Rabi model with a Kerr term: lowest level of a sector

A doublet (σz = ±1, σ₊ = σ₋† = |↑⟩⟨↓|) couples to an untruncated oscillator a. In units of a's quantum,
H = a†a + 0.5σz + 0.5a†²a² + (a + a†)(σ₊ + σ₋).
Enclose the lowest energy E among the states that H connects to |0,↓⟩ (no quanta).

Bounds are rounded outwards (lower ones down, upper ones up). Gaps, misses and percentage errors come from the printed numbers.

aσ₊ annihilates |0,↓⟩, and a†σ₊ and a†σ₋ alternately generate |0,↓⟩, |1,↑⟩, |2,↓⟩, |3,↑⟩, |4,↓⟩, …. In this chain d(n) = ⟨n|H|n⟩ and β(n) = ⟨n−1|H|n⟩², counting sites from 0.
|2j,↓⟩: d(2j) = 2j − 0.5 + 0.5(2j)(2j−1) = 2j² + j − 0.5, β(2j) = 2j.
|2j+1,↑⟩: d(2j+1) = (2j+1) + 0.5 + 0.5(2j+1)(2j) = 2j² + 3j + 1.5, β(2j+1) = 2j+1.
Thus d = −0.5, 1.5, 2.5, 6.5, 9.5, 15.5, 20.5, 28.5, … and β = 0, 1, 2, 3, 4, 5, 6, 7, ….

For any weight q > 0, a link can lower the energy by at most qψ(n)² + (β/q)ψ(n−1)², by a completed square. So H ≥ diag R, with R(n) = d(n) − q(n) − β(n+1)/q(n+1) and q(0) = 0. The weights q(2j) = 2j and q(2j+1) = 1.6(2j+1) give
R(2j) = 2j² + j − 0.5 − 2j − 0.625 = 2j² − j − 1.125,
R(2j+1) = 2j² + 3j + 1.5 − 1.6(2j+1) − 1 = 2j² − 0.2j − 1.1.
So R = −1.125, −1.1, −0.125, 0.7, 4.875, … and E ≥ R(0) = −1.125.

Now keep sites 0 to 4 exact. For the tail, q(2j) = 2(2j) and q(2j+1) = 2(2j+1) give
R(2j) = 2j² + j − 0.5 − 2(2j) − 0.5 = 2j² − 3j − 1,
R(2j+1) = 2j² + 3j + 1.5 − 2(2j+1) − 0.5 = 2j² − j − 1.
Beyond site 4, R(n) ≥ R(5) = 5 ≥ x = −1.031, so there the pivots of H − x, eliminated inwards by p(n) = d(n) − x − β(n+1)/p(n+1), are at least q(n). From q(5) = 10, rounding down:
p(4): 10.531 − 5/10 → 10.031
p(3): 7.531 − 4/10.031 → 7.132
p(2): 3.531 − 3/7.132 → 3.11
p(1): 2.531 − 2/3.11 → 1.887
p(0): 0.531 − 1/1.887 → 0.001
All are positive, so E ≥ −1.031. The state ψ = (20, −11, 5, −1) has Σψ² = 547 and Σdψ² = −200 + 181.5 + 62.5 + 6.5 = 50.5, and the links subtract 2(220√1 + 55√2 + 5√3) ≥ 612.88, so ⟨H⟩ ≤ (50.5 − 612.88)/547 ≤ −1.028.

The coupling lowers the level by S = d(0) − E ≈ 0.530. Each row is a separate certificate, whose pivots keep more digits than the worked ones.
last site kept | lower (pivots) | upper (chain cut there) | gap/S | time
1 | −2.00 (tail) | −0.91 | 2.1 | 3 ms
2 | −1.034 | −1.014 | 0.038 | 5 ms
3 | −1.0303 | −1.0290 | 0.0025 | 8 ms
4 | −1.030005 | −1.029956 | 9.2e-5 | 5 ms
5 | −1.02998574 | −1.02998481 | 1.8e-6 | 4 ms
6 | −1.029985336 | −1.029985322 | 2.6e-8 | 4 ms
(tail): set by the least R further out.

The bound −1.125 misses by 18% of S, of which 57% is ⟨R⟩ − R(0) and 43% the dropped squares. Uncertified, ⟨a†a⟩ ≈ 0.304 and ⟨σz⟩ ≈ −0.576.

Second-order perturbation theory about site 0 gives −0.5 − 1/2 ≈ −1.0000, which is too high by 5.7% of S. Fourth order adds (1/2²)(1/2 − 2/3) ≈ −0.0417, and the sum, −1.0417, is too low by 2.2% of S. Without the odd links (rotating-wave approximation) the lowest level is the unpaired |0,↓⟩, at −0.5, which is too high by 100% of S.

With the couplings scaled by λ, new round weights, and the miss and S taken from each row's upper bound:
λ | bound from the least R | E | its miss/S
0.25 | −0.5500 | [−0.5315, −0.5314] | 59%
0.5 | −0.7000 | [−0.6275, −0.6274] | 57%
1.5 | −2.000 | [−1.716, −1.715] | 23%
2 | −3.000 | [−2.627, −2.626] | 18%
3 | −5.500 | [−4.885, −4.884] | 14%